Keeping one direction of a positive remainder for a Coulomb-plus-cubic potential in two dimensions

A particle in two dimensions has H = −∇² + V with V = r³/4 − 2/r (ħ²/2m = 1). E₀ is its lowest energy with angular momentum ℓ = 2. Compare V with a solvable potential, then improve that bound by the Cauchy–Schwarz inequality.

Bounds are rounded outwards (lower ones down, upper ones up). Percentages come from the rounded numbers as printed.

Writing ψ = r²e^(2iθ)f(r) makes f a radial function in 6 dimensions, with ∇²f = f″ + 5f′/r and weight r⁵.

With the Coulomb potential V₀ = −15/(2r), H₀ has levels eₙ = −225/(4(2n + 5)²). It has φ = e^(−3r/2) at energy e₀ = −9/4 and a gap Δ = 54/49 above it. The remainder P = V − V₀ − 4 is nonnegative,
  r(V − V₀ − 4) = r⁴/4 − 4r + 11/2 = r(r − 2)²(r/4 + 1) + 3(r − 4/3)² + 1/6 ≥ 0
and dropping it gives E₀ ≥ −9/4 + 4 = 7/4.

Keep instead P ≥ |Pφ⟩⟨Pφ|/⟨P⟩ and H₀ ≥ e₀ + Δ(1 − |φ⟩⟨φ|). Their sum exceeds e₀ by at least the lower eigenvalue δ of a 2 × 2 matrix on the span of φ and Pφ, with trace Δ + ⟨P²⟩/⟨P⟩ and determinant Δ⟨P⟩. Averaging over the normalized φ², ⟨rⁿ⁺¹⟩/⟨rⁿ⟩ = (n + 6)/3, so ⟨1/r²⟩ = 9/20, ⟨1/r⟩ = 3/5, ⟨r²⟩ = 14/3, ⟨r³⟩ = 112/9 and ⟨r⁶⟩ = 12320/27. Then
  ⟨P⟩ = ⟨r³/4 − 4 + 11/(2r)⟩ = 28/9 − 4 + 33/10 = 217/90
  ⟨P²⟩ = ⟨r⁶/16 − 2r³ + 11r²/4 + 16 − 44/r + 121/(4r²)⟩ = 770/27 − 224/9 + 77/6 + 16 − 132/5 + 1089/80 = 42499/2160
  trace = 54/49 + (42499/2160)/(217/90) = 337669/36456 and determinant = 93/35
so E₀ ≥ 7/4 + δ = 7/4 + 337669/72912 − √((337669/72912)² − 93/35) > 2.046. From above, φ itself gives E₀ ≤ 7/4 + 217/90 = 749/180 < 4.162.

The state f = e^(−a²r²/2) has ⟨rⁿ⁺²⟩/⟨rⁿ⟩ = (n + 6)/(2a²) and ⟨r⟩ = 15√π/(16a), and kinetic energy 3a². So ⟨H⟩ = 3a² + 105√π/(128a³) − 3√π·a/4, which has a minimum near a = 0.987, and a = 1 gives E₀ ≤ 3 + 105√π/128 − 3√π/4 = 3 + 9√π/128 < 3.125.

So 2.046 ≤ E₀ ≤ 3.125, a gap of 37% of the kinetic energy (2.92). Numerically (uncertified) E₀ ≈ 3.1206. On the same scale the lower bounds 1.750 and 2.046 miss it by 47% and 37%, and the upper bounds 4.162 and 3.125 by 36% and 0.15%. The projection recovers 22% of what dropping P lost. Temple's inequality can't use this φ and this gap, because ⟨P⟩ ≥ Δ.